TE gap above band 4 of a rectangular photonic crystal of round holes, with plane group p2gg

Light in the plane of an infinite crystal obeys −∇·(∇H/ε) = (2πν)² H, for the field perpendicular to the plane, where ν is 1 over the vacuum wavelength. The cell is spanned by perpendicular vectors of lengths 1 and 1.5. With centres in fractional coordinates, ε = 1 in discs of radius 0.24 centred at (0.2, 0.35), (0.3, 0.85), (0.7, 0.15) and (0.8, 0.65); and ε = 6 elsewhere. Bound max ν₄(k) and min ν₅(k) over the Brillouin zone.

Bounds, including that on |k|, are rounded outwards (lower ones down, upper ones up). So are the percentages that bound gap/midgap, which come from the printed bounds on ν.

Wave vectors are listed in the reciprocal basis, so exp(2πi G·r) is periodic for integers G = (h, j), and |G|² = h² + (4/9)j². The discs fill f = 4×π×0.24²/1.5 ≈ 0.4825 of the cell. So 1/ε has mean 0.5688 and Fourier coefficients (5/6) × f F S, where F = 2J₁(x)/x at x = 2π|G| × radius, and S is the mean of exp(−2πi G·r) over the centres. These are the first few, with each entry calculated from unrounded values:

G | G² | x | F | S | coefficient
(0, 1) | 4/9 | 1.01 | 0.879 | 0 | 0
(1, 0) | 1 | 1.51 | 0.741 | 0 | 0
(1, 1) | 13/9 | 1.81 | 0.642 | −0.182 | −0.0469
(0, 2) | 16/9 | 2.01 | 0.573 | −0.309 | −0.0712
(1, 2) | 25/9 | 2.51 | 0.393 | 0.905 | 0.1429
(2, 0) | 4 | 3.02 | 0.221 | −0.809 | −0.0719
(0, 3) | 4 | 3.02 | 0.221 | 0 | 0

Write [g] for a function's matrix in the kept plane waves. Ritz's method, with [1/ε], gives upper bounds. By Cauchy–Schwarz, multiplication by a positive g is at least the operator that is [1/g]⁻¹ on those waves and 0 on the rest. Apply that to g = 1/ε − 1/c, with a constant c > 6. The omitted waves then decouple and see ε = c. So replacing [1/ε] by 1/c + [1/g]⁻¹ gives lower bounds, so long as each omitted wave has |k + G|² ≥ cν².

Symmetry and time reversal leave 1/4 of the zone, a quadrilateral with corners Γ = (0, 0), Y = (0, 1/2), X = (1/2, 0) and S = (1/2, 1/2). There |k| ≤ 0.601, so c = (least omitted |G| − 0.601)²/0.7², rounded down, serves up to ν = 0.7. The usual inverse rule, [ε]⁻¹, is the limit c → ∞, which has no such guarantee. Where a coarse search puts the edges:

waves | next G² | c | ν₄ at (0, 3/8) | ν₅ at X | ν₅ by the inverse rule | time
19 | 40/9 | 4.63 | ≤ 0.705, no lower bound | ≤ 0.684, no lower bound | 0.540 | 3 ms
61 | 13 | 18.4 | [0.508, 0.609] | [0.560, 0.640] | 0.571 | 9 ms
199 | 388/9 | 72.6 | [0.517, 0.548] | [0.575, 0.612] | 0.576 | 41 ms
599 | 128 | 234 | [0.519, 0.535] | [0.579, 0.599] | 0.579 | 0.6 s

With 599 waves, the symmetry points and corners have:

k | vacuum ν² | ν₄ | ν₅
Γ | 0, 4/9 (×2), 1 (×2) | [0.513, 0.531] | [0.627, 0.648]
Y | 1/9 (×2), 1 (×2), 10/9 (×4) | [0.514, 0.530] | [0.624, 0.646]
X | 1/4 (×2), 25/36 (×4) | [0.412, 0.425] | [0.579, 0.599]
S | 13/36 (×4), 5/4 (×4) | [0.357, 0.369] | [0.654, 0.677]

The quadratic form is convex in k. So on a triangle, the top Ritz value in the centre's four lowest states is greatest at a corner, and bounds ν₄ from above. Five triangles give ν₄ ≤ 0.589, as the worst cell keeps the better bound that the same test gave on a larger cell, from which it was cut:

corners | its ν there | bound kept from a larger cell
Γ, Y, (1/4, 1/4) | 0.559, 0.571, 0.495 | –
Γ, (1/4, 0), (1/4, 1/4) | 0.571, 0.456, 0.494 | –
(1/4, 0), X, (1/4, 1/4) | 0.455, 0.463, 0.476 | –
(1/4, 1/4), Y, S | 0.484, 0.603, 0.428 | 0.589 on Γ, Y, S
(1/4, 1/4), X, S | 0.491, 0.472, 0.409 | –

For ν₅, take the lower-bound form, replace it by its tangent in k at the centre, and add a large penalty, of rank four, on its own four lowest states there. The least eigenvalue is then at most ν₅², and concave in k, so it's least at a corner. Five triangles give ν₅ ≥ 0.549:

corners | its ν there
Γ, Y, S | 0.571, 0.592, 0.559
Γ, (1/4, 0), (1/4, 1/4) | 0.602, 0.605, 0.571
(1/4, 0), X, (1/4, 1/4) | 0.601, 0.549, 0.586
(1/4, 1/4), X, (1/2, 1/4) | 0.584, 0.554, 0.596
(1/4, 1/4), (1/2, 1/4), S | 0.566, 0.602, 0.644

Now bisect the worst cell repeatedly, each half keeping its parent's bound if that is better.

triangles | max ν₄ ≤ | min ν₅ ≥ | gap/midgap ≥ | time
2 + 2 | 0.612 | 0.538 | not proved | 0.6 s
5 + 5 | 0.589 | 0.549 | not proved | 1.7 s
20 + 20 | 0.543 | 0.576 | 5.8% | 7.4 s
80 + 80 | 0.535 | 0.579 | 7.8% | 29 s

So 0.535 < ν < 0.579 has no TE mode. Conversely ν₄ ≥ 0.519 at (0, 3/8) and ν₅ ≤ 0.599 at X, which encloses both edges and limits the ratio to 14.4%. Before rounding, the cutoff's uncertainty in those two levels makes up nearly all of the enclosures' combined width. The Ritz states of ν₄ at (0, 1/4) and ν₅ at X hold 82% and 51% of their electric energy where ε = 6.

With 293 waves and other sizes:

radius | max ν₄ | min ν₅
0.21 | [0.475, 0.493] | [0.514, 0.538]
0.23 | [0.498, 0.522] | [0.554, 0.581]
0.25 | [0.532, 0.569] | [0.599, 0.631]
0.27 | [0.587, 0.653] | [0.649, 0.682]